Quantum bond vibrations in a C₁₄H₁₂⁺ skeleton with one five-membered ring and one seven-membered ring

In a Su–Schrieffer–Heeger model without Coulomb terms, 13 π electrons in all, each of spin ½, move on 14 carbon atoms, bonded along 1–2–3–4–5–6–7–8–9–5, 6–14–13–12–11–10–7. The one-electron matrix h has −t on each of the 15 bonds, and each t is the coordinate of its own untruncated oscillator, with the potential (t − 1)²/κ and the quantum ω. In units of an unstrained bond's hopping, κ = 0.6 and ω = 0.05. Enclose the ground energy E, counted from the free oscillators' zero-point energy.

Bounds are rounded outwards (lower ones down, upper ones up), and both terms of a bond's energy are rounded so as to lower it. The tables' gaps come from the printed numbers.

At t = 1, det(x + h) = (x − 1)(x¹³ + x¹² − 14x¹¹ − 14x¹⁰ + 72x⁹ + 70x⁸ − 169x⁷ − 157x⁶ + 177x⁵ + 157x⁴ − 63x³ − 57x² + 2x + 4). The occupied Hückel levels are −2.385, −1.802, −1.576, −1.364, −1.000, −0.770, −0.276, the last singly, which before rounding give −18.071. A Lewis structure that doubles 1–2, 3–4, 5–9, 6–14, 7–8, 10–11, at t = 1.6, gives E ≤ −6·2.6 = −15.6.

At any geometry the electrons' energy is at least −tr|X| − μ, with X = h − μ, and tr|X| ≤ tr(A + XA⁻¹X)/2 for every matrix A > 0. That is quadratic in the t's, so H lies above a set of softened harmonic oscillators. For μ = 0 and a diagonal A, each atom adds −A/2. A bond gains −ct², with c the mean of 1/A on its two atoms, and its ground energy is −c/(1 − κc) + (ω/2)(√(1 − κc) − 1).
A = 2.1, as in McClelland's bound, gives E ≥ −14·1.05 − 15(0.6667 + 0.0039) = −24.759. Better, take A = 1.5 on the one atom with one bond, 2 on the ten atoms with two bonds and 2.4 on the three atoms with three bonds:
one bond of type 1–2: c = 7/12, 1 − κc = 13/20, energy −0.8975 − 0.0049
seven bonds of type 2–2: c = 1/2, 1 − κc = 7/10, energy −0.7143 − 0.0041
five bonds of type 2–3: c = 11/24, 1 − κc = 29/40, energy −0.6322 − 0.0038
two bonds of type 3–3: c = 5/12, 1 − κc = 3/4, energy −0.5556 − 0.0034
So E ≥ −(1·1.5 + 10·2 + 3·2.4)/2 − 1·0.9024 − 7·0.7184 − 5·0.636 − 2·0.559 = −24.5792.

From above, relaxing the bonds to t = 1 + κp, with p the bond order, moves the levels to −3.17, −2.48, −2.17, −1.88, −1.39, −1.13, −0.37, at an elastic cost of 3.377. From the unrounded levels, that determinant gives E ≤ −21.432, and mixing in states with one phonon and one electron–hole pair gives E ≤ −21.457 (20 ms). The tables give upper minus lower bound relative to the upper bound's gain over Hückel, here 3.386. The choice A = |X|, with μ at the Fermi level, makes the inequality exact at one geometry, but here μ lies on the half-filled level, so |X| is singular. The first two rows are worked above, and the last bound is a separate certificate with a full matrix A.
A | E ≥ | gap
a number | −24.759 | 98%
by number of bonds | −24.5792 | 92%
optimized (10 ms) | −21.673 | 6.4%

The optimized A leaves frequencies of 0.20, 0.34, 0.41, 0.48, 0.59, 0.62, 0.64, 0.69, 0.76, 0.77, 0.79, 0.82, 0.82, 0.83, 0.85 times ω. Against the determinant it loses 0.241, 44% of that in the potential's minimum and 56% in zero-point energy, while the phonon admixture gains 0.025. Uncertified:
bonds | relaxed t | mean t in the lower bound
1–2 | 1.51 | 1.51
2–3 | 1.29 | 1.29
3–4 | 1.42 | 1.42
4–5 | 1.34 | 1.34
5–6 | 1.26 | 1.25
5–9 | 1.30 | 1.30
6–7 | 1.28 | 1.28
6–14, 11–12, 13–14 | 1.38 | 1.38
7–8 | 1.27 | 1.27
7–10 | 1.37 | 1.37
8–9 | 1.46 | 1.46
10–11, 12–13 | 1.39 | 1.39

one change | range of relaxed t | E ≥, optimized A | E ≤ | gap
ω = 0.03 | as above | −21.617 | −21.447 | 5.0%
ω = 0.3 | as above | −22.226 | −21.562 | 19%
ω = 0.5 | as above | −22.601 | −21.629 | 27%
ω = 1 | as above | −23.447 | −21.760 | 46%
κ = 0.1 | 1.04 to 1.08 | −18.698 | −18.634 | 11%
κ = 0.2 | 1.09 to 1.16 | −19.296 | −19.197 | 8.8%
κ = 0.3 | 1.13 to 1.25 | −19.891 | −19.762 | 7.6%
κ = 1.2 | 1.50 to 2.06 | −25.278 | −24.864 | 6.1%
κ = 1.5 | 1.59 to 2.35 | −27.112 | −26.576 | 6.3%